Ground-state energy of soft matter in 3 dimensions with the dome-shaped repulsion max(0, 1 − (r/1.4)²)²

Identical classical particles lie in 3 dimensions at mean density 1, with the pair energy v(r) = max(0, 1 − (r/1.4)²)². They may coincide. Bound e₀, the infimum of the energy per particle e over all periodic configurations, with any cell and any number of particles in it.

Bounds are rounded outwards (lower ones down, upper ones up) after allowing for numerical error, which can move even a round value. Unless stated otherwise, gaps come from the printed bounds.

Poisson summation gives, for any smooth and rapidly falling radial h,
e = [ĥ(0) − h(0)]/2 + ½ Σ n (v − h)(r) + ½ Σ m ĥ(k),
where n is the mean number of partners at distance r, m ≥ 0 is the Bragg intensity at |k| > 0 (1 for each reciprocal vector of a lattice), and transforms use exp(−2πik·x). The first term is Cohn and Kumar's bound if h ≤ v and ĥ ≥ 0. Numerically v̂(0) = 2.627, and v̂ dips to −0.057 at k = 0.93, so h = v isn't allowed. The bcc crystal has its first Bragg shell at 1.122, and putting that at the dip would take (1.122/0.93)³ = 1.8 particles per site.

The best trial crystal from a wider scan, and four of its rivals, with each pair on a site costing v(0) = 1. Both v and e use the unrounded r, and e covers all shells, with the tail bounded.
crystal | per site | first three r (n) on other sites | v(r) | e, at most
fcc | 2 | 1.414 (24), 2 (12), 2.449 (48) | 0, 0, 0 | 0.5001
ideal hcp | 2 | 1.414 (24), 2 (12), 2.309 (4) | 0, 0, 0 | 0.5001
bcc | 2 | 1.375 (16), 1.587 (12), 2.245 (24) | 0.00128, 0, 0 | 0.511
simple cubic | 1 | 1 (6), 1.414 (12), 1.732 (8) | 0.240, 0, 0 | 0.720
bcc | 1 | 1.091 (8), 1.26 (6), 1.782 (12) | 0.154, 0.0361, 0 | 0.725
Thick alternating slabs of two crystals do better: fcc with 2 per site (volume 0.92 per particle, e ≤ 0.514505) and fcc with 1 per site (volume 1.54 per particle, e ≤ 0.122288). The lever rule gives them 27/31 and 4/31 of the particles, so e₀ ≤ 0.4639.

A certificate of degree 3. With x = 0.6πr² and y = πk²/0.6, the transform takes x, x², x³ times e⁻ˣ to 1.5 − y, 3.75 − 5y + y², 13.125 − 26.25y + 10.5y² − y³ times 0.6^(−3/2) e⁻ʸ. So
h = (0.996 + 0.0908x + 0.00838x² − 0.0312x³) e⁻ˣ has
ĥ = 0.6^(−3/2) (0.754125 + 0.6863y − 0.31922y² + 0.0312y³) e⁻ʸ.
Interval arithmetic proves h ≤ v and ĥ ≥ 0. It's nearly tight at r = 0 (v = 1.000, h = 0.9960), r = 1.35 (v = 0.004921, h = 0.004572) and k = 1.03 (ĥ = 0.00053). With ĥ(0) = 1.6226 it gives e₀ ≥ 0.31.

Higher degrees, verified in the same way, with the best of five widths. Gaps are relative to the upper bound. The shells (uncertified) are the first with a weight over 0.001 in the relaxed optimum, the cheapest n, m ≥ 0 that obey Poisson's formula to that degree. No configuration need have them.
degree | x/πr² | r (n) | k (m) | lower bound | gap | seconds (for that width)
3 | 0.6 | 0 (0.54), 1.353 (24) | 1.025 (17.3) | 0.323 | 30% | 0.04
7 | 0.6 | 0 (0.66), 1.355 (22.6), 2.292 (60.1) | 0.968 (13.7), 1.683 (55.6) | 0.3739 | 19% | 0.06
15 | 0.5 | 0 (0.67), 1.355 (22.4), 2.224 (42.5) | 0.962 (13.4), 1.58 (25.7) | 0.3798 | 18% | 0.07
27 | 0.6 | 0 (0.67), 1.355 (22.4), 2.22 (41.6) | 0.962 (13.4), 1.576 (24.9) | 0.3800 | 18% | 0.1
41 | 1.5 | 0 (0.67), 1.355 (22.4), 2.22 (41.6) | 0.962 (13.4), 1.576 (24.9) | 0.3800 | 18% | 0.3
So 0.3800 ≤ e₀ ≤ 0.4639.

The gap, from unrounded values, shell by shell in the best trial state (within a slab, m is multiplied by its density):
crystal, per site | shell | n or m | share of gap
fcc, 2 | r = 0 | 1 | under 0.1%
fcc, 2 | r = 1.375 | 24 | 6.6%
fcc, 2 | k = 0.89 | 8.7 | 27.4%
fcc, 2 | k = 1.028 | 6.52 | 8.0%
fcc, 1 | r = 1.296 | 12 | 3.8%
fcc, 1 | r = 1.833 | 6 | 2.2%
fcc, 1 | k = 0.945 | 5.19 | 0.1%
fcc, 1 | k = 1.091 | 3.9 | 1.7%
The density difference between the slabs, which is intensity near k = 0, supplies 32.0%. Farther shells supply 18.2%.

The last h also proves e₀ ≥ 0.88ρ − 0.5 at every density ρ. If no two particles are closer than r₀, h ≤ v is only needed beyond it, and degree 41 gives e ≥ 0.3930 for r₀ = 0.2, e ≥ 0.4113 for r₀ = 0.3 and e ≥ 0.4747 for r₀ = 0.5. So no configuration that keeps all particles 0.5 apart can reach e₀.